Two-mode Dicke model of 4 + 50 qubits

Qubits with Pauli matrices X, Y, Z form groups of N = 4 and 50, and Σₛ sums over group s. They couple to two untruncated modes through q = a + a†, q′ = b + b† and yₛ = ΣₛXᵢ/√Nₛ. In units of a's quantum,
H = a†a + b†b + 0.25Σ₁Zᵢ + 0.75Σ₂Zᵢ + 0.5qy₁ + 0.2qy₂ + 0.3q′y₂.
Enclose the ground energy E over all spin sectors, and ⟨q²⟩.

Bounds are rounded outwards (lower ones down, upper ones up), and product states' energies are rounded up. Gaps come from the printed numbers.

With |A|² = A†A, a†a = |a − a†|²/4 + q²/4 − 1/2, so the commuting coordinates x = (q, q′, y₁, y₂) have the potential xᵀKx/4, with K = [1, 0, 1, 0.4; 0, 1, 0, 0.6; 1, 0, 0, 0; 0.4, 0.6, 0, 0]. The qubits' splittings are Δ = 0.5, 1.5. If each group were an oscillator (Holstein–Primakoff), the squared frequencies would be the eigenvalues of diag(1, 1, 0.5, 1.5)(K + diag(0, 0, 0.5, 1.5)), so z⁴ − 4.5z³ + 5.2825z² − 1.025z − 0.4875 = 0 and z ≈ −0.209, 0.633, 1.35, 2.72. A negative root means that ⟨X⟩ = 0 is unstable at large N, so there is no estimate. A product state with ⟨X⟩ = 0.903, 0.103, and each mode in its best Gaussian state, gives E ≤ −38.877. Ritz's method on 18480 permutation-symmetric states about ⟨X⟩ = 0 gives E ≤ −38.989, a gain of C ≈ 0.112.

From below, subtract |A|²/4 for one operator A on each mode and each qubit, as if the ground state were a Gaussian in x.
For a: A = (a − a†) + 0.927q − 0.039q′ + 0.964y₁ + 0.177y₂. Its commutator leaves (0.927 − 1)/2 = −0.0365.
For b: A = (b − b†) − 0.039q + 0.95q′ + 0.075y₁ + 0.254y₂. Its commutator leaves (0.95 − 1)/2 = −0.025.
For a qubit of group 1: A = −icY + 1.083(X − y₁/√4) + (0.302q + 0.023q′ + 0.461y₁ − 0.037y₂)/√4. Its own X has the weight 1.083 + (0.461 − 1.083)/4 = 0.9275, so c = 0.5/0.9275 ≈ 0.53908 makes the commutator supply 0.25Z. In the sum over the group, Σ(X − y/√N)² = N − y² and its cross terms cancel, so the group costs 4(c² + 1.083²)/4 ≤ 1.464.
For a qubit of group 2: A = −icY + 1.23(X − y₂/√50) + (0.215q + 0.308q′ − 0.145y₁ + 1.188y₂)/√50. Its own X has the weight 1.23 + (1.188 − 1.23)/50 = 1.22916, so c = 1.5/1.22916 ≈ 1.22035, and the cost is 50(c² + 1.23²)/4 ≤ 37.527.
Let W's rows be the linear forms in x that end each A. What is left of K is
K + diag(0, 0, 1.083², 1.23²) − WᵀW = [0.001721, 0.000037, 0.00125, 0.001581; 0.000037, 0.000586, 0.000403, 0.00055; 0.00125, 0.000403, 0.004422, −0.000361; 0.001581, 0.00055, −0.000361, 0.004342].
That is positive semidefinite, with the nonzero pivots 0.0017, 5.9e-4, 0.0033, 0.0014, so E ≥ −0.0365 − 0.025 − 1.464 − 37.527 = −39.0525.

With more digits, and with parts of W left out:
restriction | lower bound | gap/C | time
no x in the modes' A (adiabatic) | −39.878 | 7.9 | 30 ms
W diagonal | −40.220 | 11 | 10 ms
no q or q′ in the qubits' A | −39.165 | 1.6 | 10 ms
no y in the modes' A | −39.381 | 3.5 | 10 ms
no restriction | −39.049 | 0.54 | 10 ms

Re-optimized squares give H + 0.05q² ≥ −38.846 and H − 0.05q² ≥ −39.386. Subtracting E ≤ −38.989 and dividing shows 2.86 ≤ ⟨q²⟩ ≤ 7.94 in the ground state, where a's vacuum has 1.

With one thing changed, and C taken afresh in each row:
change | product state's ⟨X⟩ | its energy | oscillator estimate | E | gap/C
mode–qubit couplings × 0.25 | 0, 0 | −38.500000 | −38.514175 | [−38.514084, −38.514067] | 0.0012
× 0.5 | 0, 0 | −38.50000 | −38.56541 | [−38.56265, −38.56212] | 0.0085
× 0.75 | 0.562, 0.03 | −38.5180 | unstable | [−38.6843, −38.6745] | 0.063
× 1.5 | 0.991, 0.473 | −41.638 | unstable | [−41.815, −41.745] | 0.65
× 2 | 0.998, 0.821 | −52.252 | unstable | [−52.408, −52.304] | 2.0
each N × 4 | 0.903, 0.103 | −155.510 | unstable | [−155.669, −155.595] | 0.87
each N × 20 | 0.903, 0.103 | −777.552 | unstable | [−777.707, −777.635] | 0.87